The occupation of 11σ in sextet FeF from energy bounds alone

FeF has a bond of 1.79 Å, with z pointing from Fe to F. Ĥ is the Coulomb Hamiltonian of 5 electrons (30 more are frozen) in 16 orbitals: 9σ¹ 4π² 1δ¹ 10σ¹ of Hartree–Fock (ROHF) in def2-TZVP, and the 11 virtual combinations with the largest summed exchange integrals with them. Its rounded integrals define a finite-basis problem, not the continuum one. Energies are in mEh, with totals counted from E(ROHF) = −1361.960 Eh. The spin-averaged Fock levels are 9σ −187 (99% on Fe), 4π −186 (99% on Fe), 1δ −167 (100% on Fe), 10σ −112 (94% on Fe), 11σ 2713, 5π 2753, 2δ 2889/4437, 1φ 4303, 12σ 4434, 6π 4444 and 3δ 4457. Percentages are uncertified weights of orbitals on atoms and, below, of vectors in excitations i → a of the ROHF determinant (only the largest are listed).

ψ is the lowest of 1113 ⁶A₁ states (in C₂v), and A is the occupation of 11σ, the number of electrons in that orbital. Operators are projected on these states. Enclose ⟨A⟩ in ψ from the concavity of the lowest energy of Ĥ + λA, using a sharp floor under the second level and these trial states, found anew at each λ in fixed orbitals: configuration interaction truncated by excitation rank. Bounds are rounded outwards. Widths are taken from the printed bounds; other table entries, intermediate steps and diagnostics use unrounded values.

As exceptions, the worked example's bounds on ⟨A⟩, its δ and each λ* come from the printed numbers. The Ritz bound U is rounded up, and Temple's L down.

The ROHF value is 0. A's spectrum lies between A₋ = 0 and A₊ = 1. With ψ as a trial state, the lowest ⁶A₁ level of Ĥ + λA obeys E₀(λ) ≤ E₀(0) + λ⟨A⟩. So ⟨A⟩ is enclosed by a Ritz bound U ≥ E₀(0) and Temple's L = E − σ²/(β − E) ≤ E₀(±λ), where E and σ are a trial state's mean energy and spread. β is the second level (at λ = 0, 62% 10σ → 11σ) rounded down, and is proved by an untimed Cholesky factorization after lifting the lowest state. λ is in mEh.

CISD (160 functions) has U = −34.900. At λ = 1000, L = −33.2971 − 29.626²/(2510 + 33.2971) ≈ −33.643, so ⟨A⟩ ≥ (−33.643 + 34.900)/1000 ≈ 0.0012. At λ = −1000, L = −37.2010 − 33.202²/(1458 + 37.2010) ≈ −37.939, so ⟨A⟩ ≤ (−34.900 + 37.939)/1000 ≈ 0.0031.
λ | E | σ | β | L | ⟨A⟩
−5000 | −2519.229 | 406 | −2423 | −4230.674 | ≤ 0.8392
−2000 | −40.778 | 36.6 | 459 | −43.461 | ≤ 0.0043
−1000 | −37.201 | 33.2 | 1458 | −37.939 | ≤ 0.0031
−500 | −35.938 | 32.0 | 1957 | −36.453 | ≤ 0.0032
0 | −34.901 | 31.1 | 2443 | −35.291 | –
500 | −34.033 | 30.3 | 2509 | −34.394 | ≥ 0.0010
1000 | −33.297 | 29.6 | 2510 | −33.643 | ≥ 0.0012
2000 | −32.115 | 28.6 | 2510 | −32.437 | ≥ 0.0012
5000 | −29.908 | 26.7 | 2511 | −30.190 | ≥ 0.0009

Summed over excited states, the uncertified curvature −E₀″(0) is χ = 2×0.00728²/5083 (36% 4π 1δ → 11σ 5π) + 2×0.0278²/5344 (39% 9σ 1δ → 11σ 2δ) + 2×0.0143²/5381 (32% 9σ 4π → 11σ 5π) + 2×0.0278²/5893 (41% 4π 1δ → 5π 2δ) + … ≈ 6.81×10⁻⁷. If the uncertainty δ = U − L(0) = 0.391 and χ stayed constant, ±λ would give a width of 2δ/λ + χλ, which is least, 0.0015, at λ* = √(0.782/(6.81×10⁻⁷)) ≈ 1100. Of the actual 0.0019, rounding aside, about 52% comes from the errors of L, 40% from curvature and the rest from the error of U.

For each trial space, trying round λ in a range set by λ*, the excitation gap and A's spread, and with the width in units of 0.00190, the distance from ROHF's 0 to the uncertified true 0.00190:
trial | dimension | ms each | δ | λ* | best λ tried | lower | upper | width
ROHF | 1 | <0.1 | 100 | 17000 | 20000, −1000 | A₋ | 0.18 | 95
CIS | 15 | 0.2 | 100 | 17000 | 20000, −1000 | A₋ | 0.18 | 95
CISD | 160 | 1 | 0.39 | 1100 | ±1000 | 0.0012 | 0.0031 | 1.0
CISDT | 575 | 19 | 0.31 | 950 | ±1000 | 0.0013 | 0.0029 | 0.84

The largest changes of occupation from ROHF are 9σ −0.002, 4π −0.005, 1δ −0.002, 5π +0.004 and 2δ +0.002 (uncertified).

Varying Fe–F, with new orbitals but λ kept near its best value above, CISDT gives:
Fe–F | ROHF value | β − U | δ | λ | lower | upper
1.60 Å | 0 | 2448 | 0.31 | 1000, −500 | 0.0013 | 0.0030
1.79 Å | 0 | 2478 | 0.31 | ±1000 | 0.0013 | 0.0029
2.00 Å | 0 | 2515 | 0.30 | ±1000 | 0.0012 | 0.0028
2.10 Å | 0 | 2532 | 0.29 | ±1000 | 0.0012 | 0.0028